The one-dimensional exponential model of [H–Li–H]⁺

Four electrons on a continuous line repel by w(r) = exp(−r/3), in atomic units. Fixed nuclei of charges 1, 3 and 1 at x = −3, 0 and 3 attract each with v(x) = −exp(−|x + 3|/3) − 3 exp(−|x|/3) − exp(−|x − 3|/3). E is the lowest singlet, and E′ the lowest triplet. Nuclear repulsion is not included.

Bounds, including those on v, orbital energies and Onsager's cost, are rounded outwards (lower ones down, upper ones up). Gaps and the percentage recovered come from the printed numbers.

Cutting the line at ±11 with Neumann conditions can only lower E, and v ≥ −0.156 outside. With one, two, three or four electrons out there, their repulsion dropped and the rest bounded as below, the energy is at least −6.605 − 0.156 = −6.761, −5.320 − 2 × 0.156 = −5.632, −3.030 − 3 × 0.156 = −3.498 or −4 × 0.156 = −0.624. So a lower bound for |x| < 11 holds on the whole line, up to −6.761.

At the nuclei, v(0) = −exp(−1) − 3 − exp(−1) = −3.736 and v(3) = −exp(−2) − 3 exp(−1) − 1 = −2.239. Inside the cuts, orbitals 1 to 6 have energies of at least −3.030, −2.299, −1.935, −1.551, −1.179, −0.861. Dropping w gives E ≥ −2 × 3.030 − 2 × 2.299 = −10.658.

Onsager: w is positive definite, so the four electrons with countercharges 0.9, 1.9 and 0.9 at −3, 0 and 3 have energy ≥ 0, self-terms included. In place of their repulsion, v becomes −0.1 exp(−|x + 3|/3) − 1.1 exp(−|x|/3) − 0.1 exp(−|x − 3|/3), at a cost of ½(4 + 0.9² + 1.9² + 0.9²)w(0) + 3.42w(3) + 0.81w(6) ≤ 5.983. The new levels inside the cuts give E ≥ −2 × 0.819 − 2 × 0.452 − 5.983 = −8.525, recovering 67% of w's effect (about 3.19).

A preliminary trial state gives E ≤ −7.47. Bazley's inequality w ≥ P[P(w + c)⁻¹P]⁻¹P − c holds for any projection P and shift c > 0. If P keeps the orbital products with energy under the cutoff −7.47 + 6c, all others stay at or above −7.47, and a finite matrix gives the bound. Projected singly, the pairs in the orbitals (1,1,2,2), even or odd under exchange, would trade means for harmonic means:
pair | number | ⟨w⟩ | 1/⟨1/(w + 0.02)⟩ − 0.02
(1,1) even | 1 | 0.759 | 0.719
(1,2) odd | 3 | 0.598 − 0.076 ≈ 0.522 | 0.476
(1,2) even | 1 | 0.598 + 0.076 ≈ 0.674 | 0.611
(2,2) even | 1 | 0.562 | 0.443
First order is about −10.658 + 0.759 + 3 × 0.522 + 0.674 + 0.562 ≈ −7.097. The cutoff −7.35 keeps 93 singlets and gives −7.481. The best trial state's main configurations in the first eight orbitals have these uncertified weights.
orbitals | energy | in that matrix's lowest state | in the best trial state
(1,1,2,2) | −2 × 3.030 − 2 × 2.299 = −10.658 | 0.4853 | 0.4844
(1,1,2,4) | −2 × 3.030 − 2.299 − 1.551 = −9.910 | 0.2839 | 0.2840
(1,1,3,3) | −2 × 3.030 − 2 × 1.935 = −9.930 | 0.1225 | 0.1215
(1,2,2,3) | −3.030 − 2 × 2.299 − 1.935 = −9.563 | 0.0311 | 0.0327
(1,1,4,4) | −2 × 3.030 − 2 × 1.551 = −9.162 | 0.0279 | 0.0278
(1,1,3,5) | −2 × 3.030 − 1.935 − 1.179 = −9.174 | 0.0270 | 0.0266
(1,1,2,6) | −2 × 3.030 − 2.299 − 0.861 = −9.220 | 0.0126 | 0.0123
all others | – | 0.0097 | 0.0107

Rayleigh–Ritz with walls at ±11 gives upper bounds, and gaps are relative to w's effect, 3.19.
c | cutoff | Neumann states | lower | upper | gap | time
0.02 | −7.35 | 93 | −7.4802 | −7.4719 | 0.26% | 0.10 s
0.2 | −6.27 | 267 | −7.4758 | −7.4723 | 0.11% | 0.18 s
0.5 | −4.47 | 1048 | −7.4741 | −7.4727 | 0.044% | 0.83 s
So −7.4741 ≤ E ≤ −7.4727. The trial state has ⟨Σw⟩ ≈ 2.72 and largest natural occupations 1.991, 1.690, 0.306, 0.010, with 0.97, 2.06 and 0.97 electrons nearest to x = −3, 0 and 3.

The same method encloses the other state.
state | bound without w (inside the cuts) | main orbitals and weight | lower | upper | minus E
lowest triplet | −10.294 | (1,1,2,3), 62% | −7.4116 | −7.4102 | [0.0611, 0.0639]

Moving the three nuclei gives:
spacings | nuclear repulsion | that plus E | E′ − E
2, 2 | 6w(2) + w(4) = 3.3441 | [−4.9778, −4.9749] | [0.1984, 0.2040]
2.5, 2.5 | 6w(2.5) + w(5) = 2.7965 | [−5.0825, −5.0799] | [0.1193, 0.1244]
3, 3 | 6w(3) + w(6) = 2.34261 | [−5.1315, −5.1300] | [0.0611, 0.0639]
3.5, 3.5 | 6w(3.5) + w(7) = 1.9654 | [−5.1573, −5.1550] | [0.0250, 0.0297]
4.5, 4.5 | 6w(4.5) + w(9) = 1.3886 | [−5.1739, −5.1700] | [0, 0.0076]
The total falls at each step outwards.